A particle in an octomino

A · · · ·
B · · · ·
C D E F G
H · · · ·

A to H are unit squares. Bound the lowest eigenvalue λ of the continuum −∇² in the lettered region, with ψ = 0 on its walls. Where is the coarse lower bound's slack?

Bounds are rounded outwards (lower ones down, upper ones up). Gaps come from the printed bounds.

Enlarging the region lowers λ, so the enclosing 5×4 box gives λ ≥ π²(1/25 + 1/16) ≥ 1.011. Rounding it into a disc of the same area 8 also lowers it (Faber–Krahn), so λ ≥ 2.4048²π/8 ≥ 2.271. Along a wall-to-wall chord of length ℓ, the kinetic energy is at least π²/ℓ² per unit probability. Summed over the axis-parallel chords through a point, 1/ℓ² is 1/25 + 1/16 = 41/400 in C; 1/25 + 1 = 26/25 in D, E, F and G; 1/16 + 1 = 17/16 in A, B and H. So λ ≥ 41π²/400 ≥ 1.011.

The inscribed 5×1 rectangle CDEFG gives λ ≤ 26π²/25 ≤ 10.27. A better trial state mixes the normalized ground states of two rectangles, each extended by zero: u₁ on CDEFG (5×1, level 10.27) and u₂ on ABCH (1×4, level 10.49). Where they overlap, (∫uᵢuⱼ, ∫∇uᵢ·∇uⱼ) is (0.101, 0.103) for u₁u₂. These are rounded to the safe side, and ψ = 10u₁ + 9u₂ has ∫ψ² ≥ 199.18 and ∫|∇ψ|² ≤ 1895.23, so λ ≤ 9.516.

Hersch's method gives each shared edge its own number p, and adds p∫ψ² over that edge to the energy on one side and −p∫ψ² on the other, which changes nothing in total. Each square then separates into intervals with these Robin coefficients at their ends (∞ at walls), and λ is at least the lowest square's level. The table gives each interval's two coefficients and its ground state, with rounded constants and coordinates measured within the square, and adds up the exact levels, each rounded down.

square | x ends: ground state | y ends: ground state | level ≥
A | (∞, ∞): sin(πx) | (−1.7, ∞): sinh(1.55(1−y)) | 9.86 − 2.42 = 7.44
B | (∞, ∞): sin(πx) | (−1.6, 1.7): sinh(1.60(1−y) + 1.7) | 9.86 − 2.55 = 7.31
C | (∞, 1.6): sin(2.20x) | (1.7, 1.6): cos(1.60y − 0.82) | 4.83 + 2.56 = 7.39
D | (−1.6, 1.6): exp(−1.6x) | (∞, ∞): sin(πy) | −2.56 + 9.86 = 7.30
E | (−1.6, 1.6): exp(−1.6x) | (∞, ∞): sin(πy) | −2.56 + 9.86 = 7.30
F | (−1.6, 1.7): sinh(1.60(1−x) + 1.7) | (∞, ∞): sin(πy) | −2.55 + 9.86 = 7.31
G | (−1.7, ∞): sinh(1.55(1−x)) | (∞, ∞): sin(πy) | −2.42 + 9.86 = 7.44
H | (∞, ∞): sin(πx) | (∞, −1.7): sinh(1.55y) | 9.86 − 2.42 = 7.44

Hence λ ≥ 7.30, set by D and E. Subdividing tightens this. Each row below uses the optimal p on its grid for the lower bound, and Rayleigh–Ritz with piecewise biquadratic functions for the upper one. Graded parts grow as 1:3:5:… from both ends.

parts per side | numbers p | functions | lower | upper | gap/upper | time
1 | 7 | 15 | 7.37 | 8.25 | 11% | 9 ms
2 equal | 46 | 93 | 7.47 | 8.12 | 8.0% | 20 ms
4 equal | 220 | 441 | 7.72 | 8.04 | 4.0% | 40 ms
8 equal | 952 | 1905 | 7.87 | 8.02 | 1.9% | 0.1 s
8 graded | 952 | 1905 | 7.937 | 8.003 | 0.82% | 0.1 s
16 graded | 3952 | 7905 | 7.980 | 8.000 | 0.25% | 0.5 s

The certificate's 7.30 closes 88% of the gap between Faber–Krahn's 2.271 and the upper bound 8.000.

With undivided squares, the best p makes all 8 levels equal, and their Lagrange multipliers act as probabilities. On the best trial state the 8 inequalities have a total slack of 8.000 − 7.37 ≈ 0.63. The shares, uncertified, are:

square | multiplier | trial probability | slack
C | 59.5% | 61.4% | 76.6%
D | 19.6% | 17.8% | 8.9%
B | 11.1% | 11.1% | 7.6%
H | 8.6% | 8.0% | 6.8%
E | 0.8% | 1.1% | 0.1%
A | 0.4% | 0.5% | <0.1%
the other two together | <0.1% | 0.1% | <0.1%